Which occupied and virtual blocks of T1 and T2 matter: 6 electrons in 8 orbitals of Si₅ as a trigonal bipyramid with edges of 2.05 Å

Si₅, as a trigonal bipyramid (apexes last) with edges of 2.05 Å. We keep 6 electrons in 8 localized RHF/6-31G orbitals, and freeze the other 64. Filled in the mean field: 1 = sp(Si3), 2 = σ(Si4–Si3–Si5), 3 = σ(Si4–Si2–Si5). Empty: 4 = p(Si3), 5 = σ*(Si2–Si4), 6 = σ*(Si2–Si5), 7 = σ*(Si3–Si4), 8 = σ*(Si3–Si5).

H = Σ h_pq E_pq + ½ Σ (pq|rs)(E_pq E_rs − δ_qr E_ps), where E_pq = a_p†a_q + b_p†b_q, and a and b annihilate up and down electrons. Our bounds are for this finite model, defined by these rounded integrals, with h_pq = h_qp, (pq|rs) = (qp|rs) = (rs|pq) and all others zero. Repulsion integrals under 12 were replaced by their mean field. All energies are in millihartree.
h11 = −1882, h22 = −1980, h33 = −1796, h44 = −1605, h55 = −1187, h66 = −1187, h77 = −1305, h88 = −1305, h14 = −13, h15 = 17, h16 = 17, h17 = −74, h18 = −74, h23 = −156, h27 = −88, h28 = 88, h35 = −3, h36 = 3, h47 = 18, h48 = 18, h56 = −56, h57 = 19, h58 = 10, h67 = 10, h68 = 19, h78 = 14
(11|11) = 399, (11|22) = 322, (11|33) = 208, (11|44) = 345, (11|55) = 199, (11|66) = 199, (11|77) = 274, (11|88) = 274, (22|22) = 367, (22|33) = 250, (22|44) = 304, (22|55) = 237, (22|66) = 237, (22|77) = 300, (22|88) = 300, (33|33) = 367, (33|44) = 227, (33|55) = 297, (33|66) = 297, (33|77) = 238, (33|88) = 238, (44|44) = 360, (44|55) = 210, (44|66) = 210, (44|77) = 262, (44|88) = 262, (55|55) = 335, (55|66) = 207, (55|77) = 281, (55|88) = 181, (66|66) = 335, (66|77) = 181, (66|88) = 281, (77|77) = 332, (77|88) = 213, (88|88) = 332
(12|12) = 48, (14|14) = 61, (17|17) = 27, (18|18) = 27, (27|27) = 54, (28|28) = 54, (35|35) = 53, (36|36) = 53, (47|47) = 12, (48|48) = 12, (57|57) = 15, (68|68) = 15
(11|14) = 13, (11|15) = −17, (11|16) = −17, (11|17) = 33, (11|18) = 33, (11|27) = 56, (11|28) = −56, (11|78) = −32, (22|17) = 12, (22|18) = 12, (22|23) = 17, (22|27) = 26, (22|28) = −26, (22|35) = −12, (22|36) = 12, (22|78) = −15, (33|23) = 17, (33|27) = −13, (33|28) = 13, (33|35) = 27, (33|36) = −27, (33|56) = −16, (44|14) = −12, (44|15) = −12, (44|16) = −12, (44|17) = 29, (44|18) = 29, (44|27) = 44, (44|28) = −44, (44|78) = −21, (55|12) = 21, (55|15) = 12, (55|27) = −44, (55|28) = −17, (55|35) = −26, (55|36) = −45, (66|12) = −21, (66|16) = 12, (66|27) = 17, (66|28) = 44, (66|35) = 45, (66|36) = 26, (77|12) = 32, (77|17) = 16, (77|27) = −24, (77|28) = −44, (77|35) = −42, (77|36) = −17, (88|12) = −32, (88|18) = 16, (88|27) = 44, (88|28) = 24, (88|35) = 17, (88|36) = 42
(12|17) = 25, (12|18) = −25, (12|27) = −18, (12|28) = −18, (12|35) = −12, (12|36) = −12, (14|47) = 16, (14|48) = 16, (17|28) = −13, (18|27) = 13, (27|35) = 21, (27|36) = 15, (27|78) = −14, (28|35) = 15, (28|36) = 21, (28|78) = 14, (35|56) = −13, (36|56) = 13

We want the energy E of the lowest singlet to within 0.5, using only some blocks of the three-index conditions. A block takes each factor from one class of the mean field's orbitals: occupied (o), {1,2,3}; virtual (v), {4,5,6,7,8}. The variational 2-RDM (two-electron reduced density matrix) lower bound, or bootstrap, is a semidefinite program. Its unknowns are the one- and two-body moments (expectation values), and it minimizes ⟨H⟩ under conditions that the true state meets. The moments that it finds, the minimizer, need not be those of any state. They can be taken real, and averaged over spin rotations. We start with the sum rules ⟨N⟩ = 6, ⟨E_pq N⟩ = 6⟨E_pq⟩ and ⟨S²⟩ = 0, and with ⟨O†O⟩ ≥ 0 for every O that removes two electrons (the P condition), adds two (Q) or moves one (G). At each step we try further conditions, shortlist them, and from that list keep the cheapest that meets the target, or else the cheapest that gains at least nine tenths as much as the best. A new block can be a matrix of its own, or share one with other blocks, which adds the entries between them. If it joins the last matrix that we kept, we count only the rise in cost.

For orbital 1, say, α1 = a1†a1, β1 = b1†b1, α1′ = 1 − α1, n1 = E11, m1 = 2 − n1, S1 is its spin, and z1 projects on zero occupation. A configuration lists the number of electrons in each orbital. The upper bound comes from a truncated configuration-interaction (CI) trial state, here CISDT (up to three electrons moved from 22200000), at −7183.32. Its main configurations, with their weights rounded down, are 22200000 97.2%, 02220000 0.91%, 22002000 0.22%, 22000200 0.22%, 20200020 0.21%, 20200002 0.21%. We build several such states with the help of full CI, which is affordable here, and pick one with a small error. Full CI also guides the search, by showing how much is left to gain. Numbers are computed in floating point unless they are called proved. Proved bounds are rounded outwards. Unproved energies and gains can be off by 1 in their last digit, as we round them so that they add up. Working uses the printed numbers, an expectation value given without working uses the unrounded moments, and a 0 may be a small number rounded.

Step 1. P, Q and G give −7186.60, which leaves a gap of 3.28. We show a few of the moments, rounded, in units of 10⁻⁴. We mostly pick ones that differ a lot from the trial state's, or that a test below depends on.
moment | meaning | trial state | minimizer
z1 | sp(Si3) empty | 101 | 128
m1m3 | holes in sp(Si3) times holes in σ(Si4–Si2–Si5) | 1 | 323
m2n7 | holes in σ(Si4–Si3–Si5) times electrons in σ*(Si3–Si4) | 137 | 192
m2n8 | holes in σ(Si4–Si3–Si5) times electrons in σ*(Si3–Si5) | 137 | 192
m3n4 | holes in σ(Si4–Si2–Si5) times electrons in p(Si3) | 1 | 214
S1·S2 | spin correlation of sp(Si3) and σ(Si4–Si3–Si5) | 4 | 14
E41² | a pair from sp(Si3) to p(Si3) | −1888 | −2039
Against the trial state, the minimizer changes the terms of H that move no electrons by +6.0. Among the others, it saves most on moving a pair from sp(Si3) to p(Si3) (−0.9), then two electrons from sp(Si3) and σ(Si4–Si3–Si5) to σ*(Si3–Si4) and σ*(Si3–Si5) (−0.8), then an electron from σ(Si4–Si3–Si5) to σ(Si4–Si2–Si5) (−0.8).
With K = n4 + n5 + n6 + n7 + n8 electrons excited, ⟨K(K − 1)⟩/⟨K⟩ would be 1 for double excitations alone. It is 1.00 in the trial state and 2.59 in the minimizer, whose excitations come in larger bunches.

To find the numbered tests, we scan thousands of simple three-index inequalities at the minimizer, and pick a few that it breaks, favouring short ones with a large estimated gain.

Erdahl's T2 condition is ⟨O†O + OO†⟩ ≥ 0 for any sum O of products of a creator followed by two annihilators. The three-body terms cancel.
(1) This tests a diagonal element of T2 on sp(Si3) and σ(Si4–Si3–Si5), with u = b1†a1b2, writing (u,v) for ⟨u†v + vu†⟩.
(u,u) = ⟨α1β1′β2 + α1′β1β2′⟩ = ⟨½ m1 − z1 − ⅔ S1·S2⟩ = ½(265) − 128 − ⅔(14) ≈ −4.8, which is impossible. The trial state gives 7.5.

T1 is like T2, but for products of three annihilators.
(2) This tests the amplitude for moving an electron from σ(Si4–Si3–Si5) to σ(Si4–Si2–Si5) with the T1 operators u = a2a7a8 and v = a3a7a8.
(u,u) = ⟨α2α7α8 + α2′α7′α8′⟩ = ⟨½ m2 − ¼ m2n7 − ¼ m2n8 + ¼ n7n8 + ⅓ S2·S7 + ⅓ S2·S8 + ⅓ S7·S8⟩ = ½(219) − ¼(192) − ¼(192) + ¼(35) + ⅓(−34) + ⅓(−34) + ⅓(8) = 2.25
(v,v) = ⟨α3α7α8 + α3′α7′α8′⟩ = ⟨½ m3 − ¼ m3n7 − ¼ m3n8 + ¼ n7n8 + ⅓ S3·S7 + ⅓ S3·S8 + ⅓ S7·S8⟩ = ½(201) − ¼(118) − ¼(118) + ¼(35) + ⅓(7) + ⅓(7) + ⅓(8) ≈ 58
(u,v) = ⟨−a3†a2 + a3†a2α7 + a3†a2α8⟩ = ⟨−½ E32 + ⅙ E32n7 + ⅙ E32n8 − ⅙ E72E37 − ⅙ E82E38⟩ = −½(74) + ⅙(26) + ⅙(26) − ⅙(−17) − ⅙(−17) ≈ −22.7
For O = 3u + v, (O,O) = 9(2.25) + 58 + 6(−22.7) ≈ −58, which is impossible. The trial state gives 35.

A condition's cost is its number of Lagrange multipliers: one for an equation or inequality, and r(r + 1)/2 for each spin block with r rows, which makes 6304 for P, Q and G. Its least eigenvalue is that of its matrix at the current minimizer, in the moments' units, with a row for each distinct product of operators. Its gain is the rise in the bound when we add it and solve again.
condition | cost | least eigenvalue | gain
T1 on ooo | 37 | 9796 | 0.00
T1 on oov | 1155 | −11 | 0.03
T1 on ovv | 3315 | −11 | 0.10
T1 on vvv | 875 | 9792 | 0.00
T2 on o†oo | 423 | −15 | 0.09
T2 on o†ov | 5130 | −18 | 0.23
T2 on o†vv | 3315 | 9786 | 0.00
T2 on v†oo | 1155 | 9780 | 0.00
T2 on v†ov | 14175 | −14 | 0.43
T2 on v†vv | 9150 | −10 | 0.12
We keep T2 on v†ov, and the gap falls to 2.85.

Step 2.
moment | meaning | trial state | minimizer
z1 | sp(Si3) empty | 101 | 124
m1m3 | holes in sp(Si3) times holes in σ(Si4–Si2–Si5) | 1 | 328
m3n4 | holes in σ(Si4–Si2–Si5) times electrons in p(Si3) | 1 | 282
S1·S2 | spin correlation of sp(Si3) and σ(Si4–Si3–Si5) | 4 | 15
E32 | an electron from σ(Si4–Si3–Si5) to σ(Si4–Si2–Si5) | 43 | 78
⟨K(K − 1)⟩/⟨K⟩ is 2.77, against 1.00 in the trial state.

(3) This tests the amplitude for moving an electron from σ(Si4–Si3–Si5) to σ*(Si3–Si5) with the T2 operators u = b1†a1b2 and v = b1†a1b8.
(u,u) = ⟨α1β1′β2 + α1′β1β2′⟩ = ⟨½ m1 − z1 − ⅔ S1·S2⟩ = ½(258) − 124 − ⅔(15) = −5, which is already impossible
(v,v) = ⟨α1β1′β8 + α1′β1β8′⟩ = ⟨½ m1 − z1 − ⅔ S1·S8⟩ = ½(258) − 124 − ⅔(−10) ≈ 11.7
(u,v) = ⟨−b8†b2α1′ + b8†b2β1′⟩ = ⟨−⅙ E82m1 + ⅓ E81E12⟩ = −⅙(−11) + ⅓(6) ≈ 3.8
For O = 4u − v, (O,O) = 16(−5) + 11.7 − 8(3.8) ≈ −99, which is impossible. The trial state gives 132.

T2′ extends T2 by letting each of its two squares add its own single annihilators, on any of the same orbitals, to O.
(4) This tests the spins and occupations of sp(Si3) and σ(Si4–Si3–Si5) with the T2′ operators u = a1E12 and v = m1a2.
(u,u) = ⟨m1 − z1 − 2 S1·S2⟩ = 258 − 124 − 2(15) = 104
(v,v) = ⟨m1 + 2 z1⟩ = 258 + 2(124) = 506
(u,v) = ⟨½ m1 + z1⟩ = ½(258) + 124 = 253
For O = 2u − v, (O,O) = 4(104) + 506 − 4(253) = −90, which is impossible. The trial state gives 30.

From here on we list a block on its own only if its least eigenvalue is negative, and among the six lowest for single blocks. We try only a few shared matrices: up to five that add a block to the last matrix that we kept and, from step 3, up to two that pair new blocks of the other type, T1 or T2. Where there are more to choose from, we compare their least eigenvalues, and favour low ones. We solve with 14 conditions, and list 10.
condition | cost | least eigenvalue | gain
T1 on oov | 1155 | −12 | 0.03
T1 on ovv | 3315 | −7.3 | 0.07
T2 on o†oo | 423 | −16 | 0.12
T2 on o†ov | 5130 | −13 | 0.17
T2 on v†vv | 9150 | −3.1 | 0.02
T2 on v†ov and o†oo in one matrix | 5148 | −22 | 0.36
T2 on v†ov and o†ov in one matrix | 22005 | −28 | 0.66
T2 on v†ov and o†vv in one matrix | 16815 | −65 | 0.66
T2 on v†ov and v†oo in one matrix | 9030 | −1.2 | 0.04
T2 on v†ov and v†vv in one matrix | 31650 | −10 | 0.27
We keep T2 on v†ov and o†vv in one matrix, and the gap falls to 2.19.

Step 3.
moment | meaning | trial state | minimizer
m1m2 | holes in sp(Si3) times holes in σ(Si4–Si3–Si5) | 18 | 104
m1m3 | holes in sp(Si3) times holes in σ(Si4–Si2–Si5) | 1 | 114
m1n4 | holes in sp(Si3) times electrons in p(Si3) | 369 | 427
m3n4 | holes in σ(Si4–Si2–Si5) times electrons in p(Si3) | 1 | 98
E32 | an electron from σ(Si4–Si3–Si5) to σ(Si4–Si2–Si5) | 43 | 83
⟨K(K − 1)⟩/⟨K⟩ is 1.66, against 1.00 in the trial state.

(5) This tests the amplitude for moving an electron from σ(Si4–Si3–Si5) to σ(Si4–Si2–Si5) with the T2 operators u = E21a4 and v = E31a4.
(u,u) = ⟨m1 − ½ m1m2 − ½ m1n4 + ½ m2n4 − 2 S1·S2⟩ = 259 − ½(104) − ½(427) + ½(70) − 2(15) = −1.5, which is already impossible
(v,v) = ⟨m1 − ½ m1m3 − ½ m1n4 + ½ m3n4 − 2 S1·S3⟩ = 259 − ½(114) − ½(427) + ½(98) − 2(0) = 37.5
(u,v) = ⟨−½ E32n4 + E31E12⟩ = −½(30) + (−28) = −43
For O = 2u + v, (O,O) = 4(−1.5) + 37.5 + 4(−43) = −140.5, which is impossible. The trial state gives 132.

We solve with 14 conditions, and list 11.
condition | cost | least eigenvalue | gain
T1 on oov | 1155 | −5.5 | 0.03
T1 on ovv | 3315 | −8.2 | 0.11
T2 on o†oo | 423 | −17 | 0.14
T2 on o†ov | 5130 | −18 | 0.18
T2 on v†vv | 9150 | −0.03 | 0.00
T2 on v†ov, o†vv and o†oo in one matrix | 7443 | −29 | 0.80
T2 on v†ov, o†vv and o†ov in one matrix | 30105 | −23 | 0.91
T2 on v†ov, o†vv and v†oo in one matrix | 12855 | −2.0 | 0.12
T2 on v†ov, o†vv and v†vv in one matrix | 42525 | −9.8 | 0.44
T1 on oov and ovv in one matrix | 8295 | −11 | 0.31
T1 on ooo and ovv in one matrix | 3982 | −9.8 | 0.14
We keep T2 on v†ov, o†vv and o†ov in one matrix, and the gap falls to 1.28.

Step 4. The unit is now 10⁻⁵.
moment | meaning | trial state | minimizer
m1m3 | holes in sp(Si3) times holes in σ(Si4–Si2–Si5) | 11 | 872
m3n4 | holes in σ(Si4–Si2–Si5) times electrons in p(Si3) | 7 | 728
m3n5 | holes in σ(Si4–Si2–Si5) times electrons in σ*(Si2–Si4) | 1236 | 1424
E32 | an electron from σ(Si4–Si3–Si5) to σ(Si4–Si2–Si5) | 434 | 655
E41² | a pair from sp(Si3) to p(Si3) | −18881 | −19977
Against the trial state, the minimizer changes the terms of H that move no electrons by +3.80. Among the others, it saves most on moving a pair from sp(Si3) to p(Si3) (−0.67), then an electron from σ(Si4–Si3–Si5) to σ(Si4–Si2–Si5) (−0.58), then a pair from σ(Si4–Si3–Si5) to σ*(Si3–Si4) (−0.44).
⟨K(K − 1)⟩/⟨K⟩ is 1.44, against 1.00 in the trial state.

(6) This tests the amplitude for moving an electron from σ(Si4–Si3–Si5) to σ(Si4–Si2–Si5) with the T1 operators u = a3a5a6 and v = a2a5a6.
(u,u) = ⟨α3α5α6 + α3′α5′α6′⟩ = ⟨½ m3 − ¼ m3n5 − ¼ m3n6 + ¼ n5n6 + ⅓ S3·S5 + ⅓ S3·S6 + ⅓ S5·S6⟩ = ½(1797) − ¼(1424) − ¼(1424) + ¼(37) + ⅓(−221) + ⅓(−221) + ⅓(−4) ≈ 47
(v,v) = ⟨α2α5α6 + α2′α5′α6′⟩ = ⟨½ m2 − ¼ m2n5 − ¼ m2n6 + ¼ n5n6 + ⅓ S2·S5 + ⅓ S2·S6 + ⅓ S5·S6⟩ = ½(1973) − ¼(413) − ¼(413) + ¼(37) + ⅓(20) + ⅓(20) + ⅓(−4) ≈ 801
(u,v) = ⟨−a3†a2 + a3†a2α5 + a3†a2α6⟩ = ⟨−½ E32 + ⅙ E32n5 + ⅙ E32n6 − ⅙ E52E35 − ⅙ E62E36⟩ = −½(655) + ⅙(232) + ⅙(232) − ⅙(−121) − ⅙(−121) ≈ −210
For O = 4u + v, (O,O) = 16(47) + 801 + 8(−210) = −127, which is impossible. The trial state gives 116.

We solve with 12 conditions, and list 6.
condition | cost | least eigenvalue | gain
T1 on ovv | 3315 | −15 | 0.02
T2 on v†ov, o†vv, o†ov and o†oo in one matrix | 10278 | −84 | 0.48
T2 on v†ov, o†vv, o†ov and v†oo in one matrix | 17580 | −47 | 0.16
T2 on v†ov, o†vv, o†ov and v†vv in one matrix | 56025 | −63 | 0.35
T1 on oov and vvv in one matrix | 3980 | −36 | 0.04
T1 on ooo and ovv in one matrix | 3982 | −26 | 0.03
We keep T2 on v†ov, o†vv, o†ov and o†oo in one matrix, and the gap falls to 0.80.

Step 5. The unit is now 10⁻⁴.
moment | meaning | trial state | minimizer
m1 | holes in sp(Si3) | 221 | 243
m2 | holes in σ(Si4–Si3–Si5) | 168 | 185
m1m3 | holes in sp(Si3) times holes in σ(Si4–Si2–Si5) | 1 | 29
E41² | a pair from sp(Si3) to p(Si3) | −1888 | −1973
E72² | a pair from σ(Si4–Si3–Si5) to σ*(Si3–Si4) | −922 | −975
⟨K(K − 1)⟩/⟨K⟩ is 1.16, against 1.00 in the trial state.

We solve with 10 conditions, and list 4.
condition | cost | least eigenvalue | gain
T2 on v†ov, o†vv, o†ov, o†oo and v†oo in one matrix | 18930 | −1.4 | 0.09
T2 on v†ov, o†vv, o†ov, o†oo and v†vv in one matrix | 59850 | −4.2 | 0.29
T1 on oov and vvv in one matrix | 3980 | −0.35 | 0.00
T1 on oov and ovv in one matrix | 8295 | 0.05 | 0.00
The last addition has cut the gain of T1 on oov and vvv in one matrix from 0.04 to 0.00. We keep T2 on v†ov, o†vv, o†ov, o†oo and v†vv in one matrix, and the gap falls to 0.51.

Step 6. The unit is now 10⁻⁵.
moment | meaning | trial state | minimizer
m1 | holes in sp(Si3) | 2213 | 2386
n4 | electrons in p(Si3) | 1872 | 2025
m1m3 | holes in sp(Si3) times holes in σ(Si4–Si2–Si5) | 11 | 130
E41² | a pair from sp(Si3) to p(Si3) | −18881 | −19682
E72² | a pair from σ(Si4–Si3–Si5) to σ*(Si3–Si4) | −9222 | −9547

We solve with 8 conditions, and list 3.
condition | cost | least eigenvalue | gain
T2 on v†ov, o†vv, o†ov, o†oo, v†vv and v†oo in one matrix | 25305 | −13 | 0.11
T1 on ovv and vvv in one matrix | 7490 | 1.3 | 0.00
T1 on oov and ovv in one matrix | 8295 | 1.4 | 0.00
We keep T2 on v†ov, o†vv, o†ov, o†oo, v†vv and v†oo in one matrix, and the gap falls to 0.40.

These six additions cost 156528, and meet the target. For comparison, P, Q and G would leave 2.03 with all of T1 at a cost of 15792, or 0.40 with all of T2′ at a cost of 164856.

For the conditions that we kept, the Lagrange multipliers write H as a constant plus terms with nonnegative expectation values (a sum-of-squares certificate, too long to print). Rounding them and the trial state, checking in exact arithmetic and rounding the result outwards proves −7183.73 ≤ E ≤ −7183.32.
Evaluating the certificate in the trial state shows where the remaining gap is, rounded so as to add up: 0.01 in P, 0.01 in Q and 0.38 in T2 on v†ov, o†vv, o†ov, o†oo, v†vv and v†oo in one matrix. The other condition has under 0.01. Full CI gives −7183.68, so 0.36 of the gap is the trial state's own error.